Stark shift of acrolein at 100 kV/cm

Treat acrolein (SMILES C=CC=O), with the dihedral O–C–C–C near 180°, as a rigid rotor with principal axes a, b and c, ignoring nuclear spin and any torsion or inversion (whose tunnelling can average away a component of a real dipole). Its calculated dipole (B3LYP/def2-SVPD) is 3.38 D along the a axis and 0.64 D along the b axis. With no angular momentum about the field, a state is a function of the field's direction n = (x, y, z) in the frame (a, b, c). In GHz, with its rounded rotational constants, a coupling of 0.5034 per D·kV/cm and L = −i n×∇ on the unit sphere,

H = 47.8 L_x² + 4.62 L_y² + 4.21 L_z² − 170x − 32y.

Bound its lowest eigenvalue E, and how well 100 kV/cm orients the dipole. All claims are about this model, not about experiment.

Bounds, including derived ones and any figure marked "at least", are rounded outwards (lower ones down, upper ones up), and the field term's minimum is rounded down. Gaps and percentages come from the printed bounds.

The field term alone gives E ≥ −172.986. To use the kinetic energy, take Barta's bound E ≥ min Hψ/ψ with ψ = exp(k·n). The linear part of this local energy is (8.83k_x − 170)x + (52.01k_y − 32)y, when k_z = 0, and the rest is −47.8(n×k)_x² − 4.62(n×k)_y² − 4.21(n×k)_z². Cancelling the linear part, with k ≈ (19.3, 0.615, 0), proves E ≥ −1731, worse than before. The better choice k = (3.9, 0.36, 0) has

Hψ/ψ ≈ −135.563x − 13.276y − 0.546x² + 11.822xy − 64.034y² − 76.465z².

Add 76.47(x² + y² + z² − 1), which is zero, and complete the squares:

75.92(x + 0.07785y − 0.8928)² + 11.98(y − 0.1137)² + 0.00492z² − 137.137.

Done in exact fractions, this gives E ≥ −137.14.

From above, k = (4.3, 0.39, 0) has |⟨n⟩| = coth 2|k| − 1/(2|k|) = 0.88419632, with |k| = 4.3176498, and energy (0.88419632/4.3176498)(4.415·4.3² + 26.005·0.39² − 170·4.3 − 32·0.39). Hence E ≤ −134.727.

For a convergent ladder, keep the spherical harmonics up to J, and within the rest replace the field term by its minimum, about −172.986. That lowers H and leaves only shell J + 1 coupled; higher shells lie above 4.21(J + 2)(J + 3) − 172.986. At J = 0 the coupled levels solve E = −170²/[3(−164.2 − E)] − 32²/[3(−121.0 − E)], the rest of shell 1 lies at −120.6, and the bound is the least of all these.

J | lower | Ritz (upper) | gap/|E| | time
0 | −211 | 0 | 157% | 5 ms
1 | −197 | −95 | 76% | 6 ms
2 | −174 | −123 | 38% | 6 ms
3 | −148 | −132 | 12% | 6 ms
4 | −135.9 | −134.3 | 1.2% | 9 ms
5 | −134.83 | −134.72 | 0.082% | 9 ms
6 | −134.7740 | −134.7685 | 0.0041% | 10 ms
7 | −134.77164 | −134.77142 | 0.00016% | 10 ms
8 | −134.77157 | −134.77155 | 1.5×10⁻⁵% | 20 ms

So the exponentials miss E by 1.8% from below and 0.033% from above, and the ladder passes them at J = 4 and J = 6. Second-order perturbation theory, −(170²/8.83 + 32²/52.01)/3 = −1098, is too low by at least 960. Harmonic libration about the field, with quanta 38.16 and 45.93, gives half their sum less 172.986, or −130.9, too high by at least 3.8. Taken alone, the dipole along a gives [−133.51, −133.50] and the dipole along b gives [−6.2094, −6.2093]; their sum is too low by at least 4.9.

E is concave in the field, and its slope against the relative field is −√(170² + 32²)⟨cos⟩, for the angle between dipole and field. At 99 and 101 kV/cm it is at least −133.2491 and −136.2951, against at most −134.7715 midway. So (−133.2491 + 134.7715)/0.01 ≤ √(170² + 32²)⟨cos⟩ ≤ (−134.7715 + 136.2951)/0.01, and for acrolein ⟨cos⟩ lies in [0.88007, 0.88077]. The last Ritz state has ⟨n⟩ = (0.881, 0.08, 0), uncertified, for a dipole along (0.983, 0.185, 0). The next eigenvalue of this H, 8.83 above E without a field, lies in [−68.11925, −68.11852] by the last row's matrices, which is 66.6523 to 66.6531 above it.

Gaps and ratios use the printed bounds unless stated. Intermediate decimals and uncertified values are each rounded from full precision. The comparisons with E use the table's best bounds, which are tighter than the worked exponentials'.